The monomer–dimer gas on the corner-sharing octahedral lattice with two types of bond

The infinite corner-sharing octahedral lattice has sites A, B and C in each cell (r₁,r₂,r₃). With a bare letter meaning cell 0, the bonds of type 1 are the translates of A–B(−1,0,0), A–B(0,0,−1), A–C(0,−1,0), A–C(0,0,−1), B–C(1,0,0) and B–C(0,−1,0); those of type 2 are the translates of A–B, A–B(−1,0,−1), A–C, A–C(0,−1,−1), B–C and B–C(1,−1,0). Dimers cover bonds, no two sharing a site, with activity z on type 1 and 2z on type 2, where z = 1. Bound the pressure p = lim (ln Z)/N per site.

Bounds are rounded outwards (lower ones down, upper ones up), and the gaps between them come from the printed numbers.

By Heilmann–Lieb the matching polynomial's roots are real, with squares x ≤ 4×11 = 44, as a path continues along bonds of total weight at most 11. So p is the mean of g(x) = ½ ln(1 + x), whose derivatives alternate in sign. By Godsil, ⟨xᵏ⟩ counts closed walks of length 2k on the tree of self-avoiding paths, each outward step weighted by its activity over z.

From any site, the paths of 1, 2, … steps weigh 12, 124, 1228, 12044, 117196, and the closed walks of 2, 4, … steps 12, 12² + 4×11 + 4×2×10 = 268, 12³ + 2×12×124 + 4×11² + 4×2×10² + 1228 = 7216, then 213036 and 6645432.
With eight rings of 3 bonds per cell, of total weight 28, the mean first departs from that on the tree of all non-reversing paths at k = 3: 7272 − 6×28/3 = 7216.

For k = 0, 1, …, the moments mₖ = ⟨xᵏ⟩ begin 1, 12, 268, 7216, 213036, 6645432, 215044840, 7143723760. The means of (44 − x)xᵏ begin 32, 260, 4576, 104468, 2728152, 77354168.

A Gauss, Radau or Lobatto rule replaces the spectrum by a few weighted nodes with the same moments up to order K, fixing none, one or both ends of x's range as nodes. The others are the roots of a polynomial that is orthogonal under the weight which vanishes at those ends. The rule integrates a Hermite interpolant of g, whose remainder has one sign, so rules with a node at 0 give lower bounds and the others upper bounds.
K = 1: Lobatto gives (8/11) g(0) + (3/11) g(44), so p ≥ 0.519.
   Gauss gives g(12), so p ≤ 1.283.
K = 2: Radau gives (31/67) g(0) + (36/67) g(67/3), so p ≥ 0.846.
   Radau gives (256/287) g(65/8) + (31/287) g(44) ≈ 0.986 + 0.206, so p ≤ 1.192.
K = 3: Lobatto gives (379/968) g(0) + 0.55957 g(88/5) + (71/1452) g(44) ≈ 0 + 0.81786 + 0.09307, so p ≥ 0.910.
   Gauss, from the roots of 31x² − 1000x + 3692, gives 0.673833 g(4.25263) + 0.32617 g(28.005) ≈ 0.5589 + 0.5492, so p ≤ 1.109.
K = 4: Radau, from the roots of 71x² − 2993x + 24149, gives 0.3007 g(0) + 0.48392 g(10.873) + 0.2154 g(31.28) ≈ 0 + 0.5987 + 0.3742, so p ≥ 0.972.
   Radau, from the roots of 379x² − 10352x + 29913, gives 0.60256 g(3.285) + 0.37388 g(24.03) + 0.023562 g(44) ≈ 0.4384 + 0.6020 + 0.0448, so p ≤ 1.086.
K = 5: Lobatto, from the roots of 29913x² − 1111894x + 7550291, gives 0.2691 g(0) + 0.4571 g(8.941) + 0.2622 g(28.23) + 0.01164 g(44) ≈ 0 + 0.525 + 0.442 + 0.022, so p ≥ 0.989.
   Gauss, from the roots of 94393x³ − 4903466x² + 61922867x − 110085404, gives 0.4907 g(2.119) + 0.35775 g(16.531) + 0.15156 g(33.298) ≈ 0.2791 + 0.5123 + 0.2679, so p ≤ 1.060.

Gaps are relative to the last row's midpoint, p ≈ 1.03.
K | p ≥ | p ≤ | gap/p
6 | 1.008 | 1.052 | 4.3%
7 | 1.013 | 1.042 | 2.8%
8 | 1.020 | 1.039 | 1.8%
9 | 1.022 | 1.035 | 1.3%
These rules and 9 exact moments took 1 s. The Mayer series begins 6 − 67 + 3608/3 − 53259/2 ≈ −25488, with growing terms. Over a range of z, K = 8 gives:
z | p ≥ | p ≤
1/4 | 0.56137 | 0.56237
1/2 | 0.7771 | 0.7826
1 | 1.020 | 1.039
2 | 1.282 | 1.326
4 | 1.554 | 1.636
10 | 1.924 | 2.069

The covered share of the sites is ρ = ⟨zx/(1 + zx)⟩. Its derivatives in x alternate too, and the rules without the top node are Padé approximants. These are the first few.
ρ ≤ 12z/(1 + 12z) ≤ 0.9231
ρ ≥ 36z/(3 + 67z) ≥ 0.5142
ρ ≤ (372z + 3692z²)/(31 + 1000z + 3692z²) ≤ 0.8605
ρ ≥ (852z + 16888z²)/(71 + 2993z + 24149z²) ≥ 0.6518
ρ ≤ (1132716z + 33544268z² + 110085404z³)/(94393 + 4903466z + 61922867z² + 110085404z³) ≤ 0.8179
K = 9 gives 0.738 ≤ ρ ≤ 0.777. The Bethe approximation, which ignores rings, gives p ≈ 1.0322, and that is not excluded by the bounds.